Exactly solvable pieces for the spin-1/2 Heisenberg model on a 1/6-depleted body-centred cubic lattice, J = (1, 2/3, 1)

Spins 1/2 sit on an infinite body-centred cubic lattice with 1/6 of its sites removed. Its 3D cell has five sites (A1, A2, B1, B2, C), and B1(−1,0,0) is B1 shifted by (−1,0,0) cells. Each cell's 16 bonds form three symmetry classes:
class 1, J₁ = 1: A1–B1, A1–B1(−1,0,0), A1–B1(0,1,0), A1–B1(−1,1,0), A2–B2, A2–B2(−1,0,0), A2–B2(0,−1,0), A2–B2(−1,−1,0) (making sheets)
class 2, J₂ = 2/3: A1–C(0,0,−1), A1–C(−1,0,−1), A2–C, A2–C(−1,0,0) (making one-dimensional strands)
class 3, J₃ = 1: A1–B2, A1–B2(−1,0,0), A2–B1, A2–B1(−1,0,0) (making chains)
H = Σ J Sᵢ·Sⱼ counts each bond once, with ħ = 1. Bound the ground-state energy per site, e.

Decimal bounds are rounded outwards (lower ones down, upper ones up). Gaps and percentages come from the printed numbers.

Let cₖ be the mean of ⟨S·S⟩ over class k. The classes have 8/5, 4/5 and 4/5 bonds per site, so e = (8/5)c₁ + (8/15)c₂ + (4/5)c₃. An operator inequality on a small piece, averaged over its symmetry copies, constrains c₁, c₂ and c₃ in any state. Minimizing e under such constraints gives a lower bound. A piece's sites are numbered as listed, and a sum of spins shares its letter with its quantum number.

Single bonds allow −3/4 ≤ c₁, c₂, c₃ ≤ 1/4, so e ≥ −11/5, with the optimum c = (−3/4, −3/4, −3/4).

Stars.
(a) On the six-arm star {A1, B1, B2, B1(−1,0,0), B1(0,1,0), B2(−1,0,0), B1(−1,1,0)}, K = S₂+…+S₇ and T = S₁+K give S₁·K = (1/2)T(T+1) − (1/2)K(K+1) − 3/8, with minimum −2 at (K, T) = (3, 5/2) (next −3/2 at (2, 3/2), then −1 at (1, 1/2)). Its bonds 1–2, 1–4, 1–5, 1–7 (class 1) and 1–3, 1–6 (class 3) give 4c₁ + 2c₃ ≥ −2, which the last optimum's −9/2 violates.
(b) On the eight-arm star {A1, B1, B2, B1(−1,0,0), B1(0,1,0), B2(−1,0,0), C(0,0,−1), B1(−1,1,0), C(−1,0,−1)}, K = S₂+…+S₉ and T = S₁+K give S₁·K = (1/2)T(T+1) − (1/2)K(K+1) − 3/8, with minimum −5/2 at (K, T) = (4, 7/2) (next −2 at (3, 5/2), then −3/2 at (2, 3/2)). Its bonds 1–2, 1–4, 1–5, 1–8 (class 1), 1–7, 1–9 (class 2) and 1–3, 1–6 (class 3) give 4c₁ + 2c₂ + 2c₃ ≥ −5/2, which the last optimum's −6 violates.
By (a) and (b), e = (2/15)(4c₁ + 2c₃) + (4/15)(4c₁ + 2c₂ + 2c₃) ≥ −4/15 − 2/3 = −14/15, now at c = (−3/8, −1/4, −1/4).

Complete multipartite pieces.
(c) On the complete bipartite graph of 2 + 3 sites {A1, A1(1,0,0), B1, B1(0,1,0), C(0,0,−1)}, K = S₁+S₂, L = S₃+S₄+S₅ and T = K+L give K·L = (1/2)T(T+1) − (1/2)L(L+1) − (1/2)K(K+1), with minimum −5/2 at (K, L, T) = (1, 3/2, 1/2) (next −1 at (1, 1/2, 1/2) and (1, 3/2, 3/2)). Its bonds 1–3, 1–4, 2–3, 2–4 (class 1) and 1–5, 2–5 (class 2) give 4c₁ + 2c₂ ≥ −5/2, which the last optimum's −2 satisfies.
They gain nothing, as c = (−3/8, −1/4, −1/4) still satisfies all 9 inequalities kept for these pieces. The others aren't listed here.

Trial states give upper bounds.
Put B1, B2 and C down and A1 and A2 up in every cell. Then 8 of 8, 4 of 4 and 4 of 4 bonds are antiparallel, so c = (−1/4, −1/4, −1/4) and e ≤ −11/15 < −0.7333.
On each antiparallel bond, with i up and j down, now apply exp(−2iθ SˣᵢSʸⱼ), and write s = sin θ, u = cos θ. These gates commute, and a partner of spin S shortens a site's mean spin by u^(2S). Summing 2S over a site's partners gives m = 8 (A1, A2), 6 (B1, B2) and 4 (C). With g = uᵐ⁻¹, a gated bond's ⟨S·S⟩ is multiplied by gᵢgⱼ + s(gᵢ + gⱼ):
  c₁ = −(1/4)u¹² − (1/4)su⁵ − (1/4)su⁷
  c₂ = −(1/4)u¹⁰ − (1/4)su³ − (1/4)su⁷
  c₃ = −(1/4)u¹² − (1/4)su⁵ − (1/4)su⁷
At s = 0.15, c ≈ (−0.28815, −0.29398, −0.28815) and e ≤ −0.8483.

Each row keeps the pieces above it, except in the last column. Gaps run from the exact fractions above to the −0.8483 of the gated state, relative to its magnitude.
pieces added | inequalities kept for these pieces (the strongest for each left side) | e ≥ | gap | e ≥ from these and single bonds
single bonds | 6 | −2.2000 | 159% | −2.2000
stars | 18 | −0.9334 | 10% | −0.9334
complete multipartite pieces | 9 | −0.9334 | 10% | −1.1334
The last column also rests on:
  4c₁ + 4c₃ ≥ −3, from equal weights on the complete bipartite graph of 2 + 4 sites {A1, A2, B1, B2, B1(−1,0,0), B2(−1,0,0)}
  4c₁ + 2c₂ + 2c₃ ≥ −3, from equal weights on the complete bipartite graph of 2 + 4 sites {A1, A1(1,0,0), B1, B2, B1(0,1,0), C(0,0,−1)}
  for complete multipartite pieces, e = (2/15)(4c₁ + 2c₂) + (2/15)(4c₁ + 4c₃) + (2/15)(4c₁ + 2c₂ + 2c₃) ≥ −1/3 − 2/5 − 2/5 = −17/15
Of the inequalities kept in all rows together, 22 aren't printed above, as no bound in the table needs them.

So −0.9334 ≤ e ≤ −0.8483. The gated state leaves slack 0.2711 in (a) and 0.1831 in (b). Multiplied by 2/15 and 4/15, that is 42% and 57% of the gap of 0.0851 (99% in all, owing to rounding). With e ≤ −0.8483, single bonds and the lettered inequalities force −0.580 ≤ c₁ ≤ 0.035; −0.569 ≤ c₂ ≤ −0.090; c₃ ≤ 0.160.

Varying J₂ alone also uses:
  4c₂ ≥ −3/2, from equal weights on the four-arm star {C, A2, A1(0,0,1), A2(1,0,0), A1(1,0,1)}
The bound is then a broken line:
J₂ | optimal c | e ≥
0 to 1 | (−3/8, −1/4, −1/4) | −4/5 − (1/5)J₂
1 to 2 | (−5/16, −3/8, −1/4) | −7/10 − (3/10)J₂